Two proposed lower bounds for Lv⁷⁰⁺

In atomic units and in the continuum, 46 electrons around a fixed charge 116 have H = Σ (pᵢ²/2 − 116/rᵢ) + Σ 1/rᵢⱼ, with 1035 pairs. E is the lowest energy.
Test these claims.
(a) The shells up to n hold about 2n³/3 electrons and each full one binds by 116², so E ≥ −116²·69^(1/3).
(b) The repulsion is at least the Hartree energy, and so at least its tangent at a cloud with potential 46(1/r − 16/(e^(16r) − 1)), whose self-energy is below 46²·16/7. The screened levels sum to at least −37151, so E ≥ −37151 − 46²·16/7.

Final and intermediate bounds are rounded outwards (lower ones down, upper ones up) unless marked otherwise, with their coefficients rounded in the safe direction. Gaps come from the printed bounds.

1. A trial state. For this bound, take the filling 1s² 2p⁶ 2s² 3d¹⁰ 3s² 3p⁶ 4f¹⁴ 4s² 4p², which needn't be the atom's own. Average over determinants and drop exchange. By Newton's theorem each pair repels by at most ⟨1/r⟩ of its later member, so each subshell sees a point charge Z* and can be hydrogenic. Within a nodeless one there is a further factor 1 − C(4n, 2n)/16ⁿ, at most 5/8 for 1s, 0.73 for 2p, 0.78 for 3d and 0.81 for 4f. Some combination of hydrogenic 2p, 3p and 4p is orthogonal to the 2p and 3p already chosen, and serves as 4p with energy at most −Z*²/32; likewise for 2s, 3s, 3p and 4s.
1s²: Z* = 116 − 5/16 = 115.6875, energy −2·115.6875²/2 ≤ −13383
2p⁶: Z* = 116 − 2 − 2.5·0.73 = 112.175, energy −6·112.175²/8 ≤ −9437
2s²: Z* = 116 − 8 − 0.5 = 107.5, energy −2·107.5²/8 ≤ −2889
3d¹⁰: Z* = 116 − 10 − 4.5·0.78 = 102.49, energy −10·102.49²/18 ≤ −5835
3s²: Z* = 116 − 20 − 0.5 = 95.5, energy −2·95.5²/18 ≤ −1013
3p⁶: Z* = 116 − 22 − 2.5 = 91.5, energy −6·91.5²/18 ≤ −2790
4f¹⁴: Z* = 116 − 28 − 6.5·0.81 = 82.735, energy −14·82.735²/32 ≤ −2994
4s²: Z* = 116 − 42 − 0.5 = 73.5, energy −2·73.5²/32 ≤ −337
4p²: Z* = 116 − 44 − 0.5 = 71.5, energy −2·71.5²/32 ≤ −319
The sum is −38997, and rounding up, E ≤ −38990.

2. A bound that holds. The bare shells give −6728·(2 + 8/4 + 18/9 + 18/16) ≥ −47940. Let v = δ/(e^(δr) − 1). Lowering the centrifugal 1/r² to v² + δv makes −116v solvable (Eckart), with levels −(116/n − nδ/2)²/2 for all ℓ < n. Once n²δ ≥ 232 a level counts as 0, which is higher. Their filled sum is at least
S = −(116 − δ/2)² − 4(58 − δ)² − 9(116/3 − 3δ/2)² − 9(29 − 2δ)² = −47937 + 2668δ − 121δ²/2.
A cloud with potential Q(1/r − v) turns p²/2 − 116/r into Q/116 of the screened operator plus 1 − Q/116 of the bare one, and each is filled separately. The kernel (1 − e^(−μr))/r < 1/r is positive definite, and completing its square about a potential u(r)/r with u(0) = 0 gives Σ 1/rᵢⱼ ≥ Σ u(rᵢ)/rᵢ − ½∫(u′² + u″²/μ²)dr − 23μ. For u = Q(1 − rv) the integral term is Q²(δ + δ³/(5μ²))(15 − π²)/36, and (15 − π²)/36 < 1/7. The rows show the best Q from a scan of integers, and one other.
Q = 46, μ = 1.7δ: E ≥ (23/58)S − (35/58)·47940 − (2116/7 + 2116/(35·1.7²) + 46·1.7/2)δ ≥ −47940 + 695.6δ − 24.00δ², at least −42910 for δ = 14.
Q = 52, μ = 1.9δ: E ≥ (13/29)S − (16/29)·47940 − (2704/7 + 2704/(35·1.9²) + 46·1.9/2)δ ≥ −47940 + 744.6δ − 27.13δ², at least −42840 for δ = 14.

3. The claims.
(a) comes to −55200 (rounded down), and is sound. The shells up to n hold n(n + 1)(2n + 1)/3, which is more, so the estimate errs on the safe side: exact filling gives −6728·(2 + 8/4 + 18/9 + 18/16) ≥ −47940.
(b) comes to about −41990, which the bounds here don't decide. The argument fails. The Hartree energy counts 46²/2 pairs where there are 1035, and knows nothing of exchange or correlation. Step 2 pays for that through μ.

Result: −42840 ≤ E ≤ −38990. Relative to the trial state's total binding, 38990, the gaps are 9.9% (Onsager) and 41.6% (claim (a)).